Testing a bound from the variance for a well between two plateaus

(a) A particle on the line has H = −d²/dx² + V with V = (1/4) tanh³x + 12 tanh²x (ħ²/2m = 1). E₀ is its lowest energy. Put t = tanh x ∈ (−1, 1), so that t′ = 1 − t² and V = t³/4 + 12t², which tends to 47/4 on the left and 49/4 on the right. The state ψ = φ = sech³x has mean energy η and variance σ². Let C = η − σ. Prove or refute the claim E₀ ≥ C.
(b) A particle on the line has H = −d²/dx² + V with V = 4 tanh³x + 12 tanh²x (ħ²/2m = 1). Put t = tanh x ∈ (−1, 1), so that t′ = 1 − t² and V = 4t³ + 12t², which tends to 8 on the left and 16 on the right. The state ψ = φ = e^(−x/4) sech³x has mean energy η and variance σ². The rest is as in (a).

Bounds are rounded outwards (lower ones down, upper ones up), energy variances are rounded up, and in the proof C is rounded towards E₀. Gaps and percentages come from the rounded numbers as printed.

(a) For ψ = φ = sech³x, (H − 3)ψ = (t³/4)φ. Averaging over the normalized φ², (n + 6)⟨tⁿ⁺¹⟩ = n⟨tⁿ⁻¹⟩, so ⟨t³⟩ = 0 and ⟨t⁶⟩ = 5/231. Then
  (ψ, (H − 3)ψ) = ⟨t³/4⟩ = 0
  ‖(H − 3)ψ‖² = ⟨t⁶/16⟩ = 5/3696
so η = 3 and σ² = 5/3696. So C = 3 − √(5/3696) = 3 − √1155/924 < 2.9633. Some point of the spectrum lies within σ of η, but it need not be the lowest.

For real W(x), integrating ‖ψ′ + Wψ‖² by parts gives H = A†A + U, with A = d/dx + W and U = V + W′ − W². As A†A ≥ 0, E₀ ≥ inf U, and a number lies under U if the difference can be written with no negative term. With W = kt² + bt + a, U = −k²t⁴ + (−2bk − 2k + 1/4)t³ + (−2ak − b² − b + 12)t² + (2k − 2ab)t + b − a², and inf U is largest near a = 0.0104, b = 3.00 and k = 0.0313. For W = t²/30 + 3t + 1/150,
  W′ = −t³/15 − 3t² + t/15 + 3 and W² = t⁴/900 + t³/5 + 20251t²/2250 + t/25 + 1/22500
  U = −t⁴/900 − t³/60 − t²/2250 + 2t/75 + 67499/22500
  U − 1493/500 = (t + 4/5)²[(1 − t)(t/900 + 2/125) + 233/48750] + (242/73125)(t + 49/110)² ≥ 0
so E₀ ≥ 1493/500 = 2.986. That exceeds C, so the claim is true here. From above, E₀ ≤ η.

So 2.9860 ≤ E₀ ≤ 3.0000, a gap of 0.47% of the zero-point energy. Numerically (uncertified) E₀ ≈ 2.99975. On the same scale the lower bound misses it by 0.46%, and the upper by 0.0083%. C ≈ 2.96322 lies below the numerical E₀ by 1.2% of that scale. The next level is near 8.00, against η ≈ 3.00.

(b) For ψ = φ = e^(−x/4) sech³x, (H − 47/16)ψ = (4t³ − 3t/2)φ. Averaging over the normalized φ², (n + 6)⟨tⁿ⁺¹⟩ = n⟨tⁿ⁻¹⟩ − (1/2)⟨tⁿ⟩, so ⟨t⟩ = −1/12, ⟨t²⟩ = 25/168, ⟨t³⟩ = −27/896, ⟨t⁴⟩ = 827/16128 and ⟨t⁶⟩ = 1031/43008. Then
  (ψ, (H − 47/16)ψ) = ⟨4t³ − 3t/2⟩ = −27/224 + 1/8 = 1/224
  ‖(H − 47/16)ψ‖² = ⟨16t⁶ − 12t⁴ + 9t²/4⟩ = 1031/2688 − 827/1344 + 75/224 = 277/2688
so η = 47/16 + 1/224 = 659/224 and σ² = 277/2688 − (1/224)² < 0.104. Exactly, σ² = 15509/150528, so C = 659/224 − √(15509/150528) < 2.6210.

With W = bt³ + at, U = −b²t⁶ − (2ab + 3b)t⁴ + 4t³ + (−a² − a + 3b + 12)t² + a, and inf U is largest near a = 2.63 and b = −0.409. For W = 263t/100 − 2t³/5,
  W′ = 6t⁴/5 − 383t²/100 + 263/100 and W² = 4t⁶/25 − 263t⁴/125 + 69169t²/10000
  U = −4t⁶/25 + 413t⁴/125 + 4t³ + 12531t²/10000 + 263/100
  U − 263/100 = t²(t + 1/2)²[(t + 1)(8/25 − 4t/25) + 59198/86375] + (37636/17275)t²(t + 2631/3880)² ≥ 0
so E₀ ≥ 263/100 = 2.63. That exceeds C, so the claim is true here. From above, E₀ ≤ η.

So 2.6300 ≤ E₀ ≤ 2.9420, a gap of 11% of the zero-point energy. Numerically (uncertified) E₀ ≈ 2.93310. On the same scale the lower bound misses it by 10%, and the upper by 0.30%. C ≈ 2.62098 lies below the numerical E₀ by 11% of that scale. The next level is near 7.29, against η ≈ 2.94.